H in a slab of width 2 and in a magnetic field of 1: finding a lower bound with a short, complete proof

An electron moves at distance r from a nucleus of charge 1 fixed at the origin. A magnetic field of strength 1 is parallel to z. In the symmetric gauge, and with spin left out, it adds 1²/8 times the squared distance from the axis. A hard wall confines it to −1 ≤ z ≤ 1. E is the lowest level with angular momentum 0 about the z axis. In atomic units
  H = −∇²/2 + V, with V = (r² − z²)/8 − 1/r.
A large variational calculation gives E ≈ 0.41578 (computed). The task is to prove a lower bound without a basis set.

The configurations are |z| ≤ r with −1 ≤ z ≤ 1. The lowest state is unique and has no nodes, so it is a function of r and z that is even in z. With Δ = ∇²,
  |∇r|² = 1, |∇z|² = 1, ∇r·∇z = z/r, Δr = 2/r, Δz = 0.

The local energy of φ = exp(−S) is
  W = Hφ/φ = V + ΔS/2 − |∇S|²/2.
For any state ψ of this form, integration by parts gives ⟨ψ|H − W|ψ⟩ = ∫|∇ψ − ψ∇φ/φ|²/2 ≥ 0, so E ≥ inf W (Barta's inequality). Here S must be finite inside the region. It may have cusps, but no kink across a surface, which would add a delta function to W. To be checked by hand, the proof must be short, so allow at most 20 terms in the numerator of W minus a constant, as one fraction in r and z. Limits are for ε → 0⁺. Proved bounds are rounded outwards.

A beam search adds simple terms to S one at a time, within that limit, with constants sized from the variational calculation. At each step it keeps up to three forms of S, judged by their gap to the computed E and the length of the numerator, and in all it tries about 19. The steps below retrace the start of the winning form, and show in hindsight that all but the last fall short of the final bound. Each new term is compared with others that are picked afterwards, from those that do clearly worse, or from the best few of those that are too long for the search.

Start with S = αr + β ln(1 − z²), for which
  W = (α − 1)/r + (r² − z²)/8 − α²/2 − β/(1 − z²) + 2αβz²/(r(1 − z²)) − 2(β² + β)z²/(1 − z²)².
A search over simple configurations finds a few that bound inf W from above.
  At r = 0.5, z = 0.5 (along +z), W is W₁ = −α²/2 + 4αβ/3 − 8β²/9 + 2α − 20β/9 − 2.
  At r = 1, z = 0.5 (at 60° to +z), W is W₂ = −α²/2 + 2αβ/3 − 8β²/9 + α − 20β/9 − 29/32.
So inf W ≤ 2W₁/3 + W₂/3 = −α²/2 + 10αβ/9 − 8β²/9 + 5α/3 − 20β/9 − 157/96 = −127/1056 − (9α − 10β − 15)²/162 − (22β + 15)²/1782. Whatever the coefficients, that is at most −0.12.

Some candidates for a term γf, with all the coefficients optimized (computed):
  f | terms in the numerator | best γ | inf W
  z²/(2 + r)² | 40 | −2.5 | 0.16
  (r² − z²)/(0.5 + r) | 32 | 0.33 | 0.14
  r² | 13 | 0.17 | −0.07
  r² − z² | 14 | 0.17 | 0.04
  ln(0.2 + z²) | 16 | −0.072 | −0.04
Another candidate within the limit, z²/r, does better at this step. But the winning form has f = r² − z², for which Δf = 4, so that S = αr + β ln(1 − z²) + γ(r² − z²).
The winning form has one more term, r², which raises inf W to about 0.19 (computed). But no short proof is found beyond this step, so stop here.
This step's optimum has α ≈ 1.00, β ≈ −0.603 and γ ≈ 0.166. To leave room to round the coefficients, aim for E ≥ 0. No short proof of that is found, so settle for E ≥ −0.06. The best bound proved along the way is E ≥ 0.16, with S = 25r/24 − ln(1 − z²) + (r² − z²)/2 − 3r²/8, but its proof is not short enough to check by hand.

Round the coefficients to fractions one at a time, optimizing the rest again. Repeat with larger denominators, and keep the shortest proof found. With S = r − 2 ln(1 − z²)/3 + (r² − z²)/6,
  ∂S/∂r = 1 + r/3
  ∂S/∂z = 4z/(3(1 − z²)) − z/3 = z(3 + z²)/(3(1 − z²))
  ΔS = 2/r + 2/3 + 4/(3(1 − z²)) + 8z²/(3(1 − z²)²)
Multiply W + 0.06 by D = 1800r(1 − z²)², which is positive, one part at a time:
  D(V + 0.06) = −1800 + 108r + 3600z² + 225r³ − 441rz² − 1800z⁴ − 450r³z² + 558rz⁴ + 225r³z⁴ − 225rz⁶
  DΔS/2 = 1800 + 1800r − 3600z² + 1800z⁴ + 600rz⁴
  D|∇S|²/2 = 100r(1 − z²)²(3 + r)² + 200z²(1 − z²)(3 + r)(3 + z²) + 100rz²(3 + z²)²
    = 900r + 600r² + 1800z² + 100r³ − 300rz² − 1200r²z² − 1200z⁴ − 200r³z² + 1100rz⁴ + 600r²z⁴ − 600z⁶ + 100r³z⁴ − 100rz⁶
  N = D(W + 0.06) = 1008r − 600r² − 1800z² + 125r³ − 141rz² + 1200r²z² + 1200z⁴ − 250r³z² + 58rz⁴ − 600r²z⁴ + 600z⁶ + 125r³z⁴ − 125rz⁶
Using the symmetry, put r = 1 − v + w and z = 1 − v, with 0 ≤ v ≤ 1 and w ≥ 0. Then
  N = 800 − 4800v + 800w + 10032v² + 800vw − 7664v³ − 4968v²w + 1440v⁴ + 7368v³w − 900v²w² + 192v⁵ − 2942v⁴w − 600v³w² + 500v²w³ − 300v⁵w + 1275v⁴w² − 500v³w³ + 250v⁶w − 375v⁵w² + 125v⁴w³
    = 40(1 − v)²(3 − 7v)² + 45(1 − v)(3 − 7v)² + 130v²w(1 − v²)(2 − w)² + 30v²w(5 − 2w)² + v²(1 − v)(152 + 136v⁴ + 215v²w²) + 2v²(1 − v)²(164v + 136v³ + 125w³ + 30v³w²) + (1 − v)³(35 + 655w + 2765vw + 91v²w + 136v⁴ + 220v²w² + 70v⁴w + 60v³w² + 60v⁴w²) + 145w + v²w + v³w + v⁵w + 40v⁶w + 5v⁴w³ + 70v⁷w
In the final forms, every term is a product of squares and of factors that are nonnegative in the allowed ranges, so W ≥ −0.06 everywhere, and E ≥ −0.06.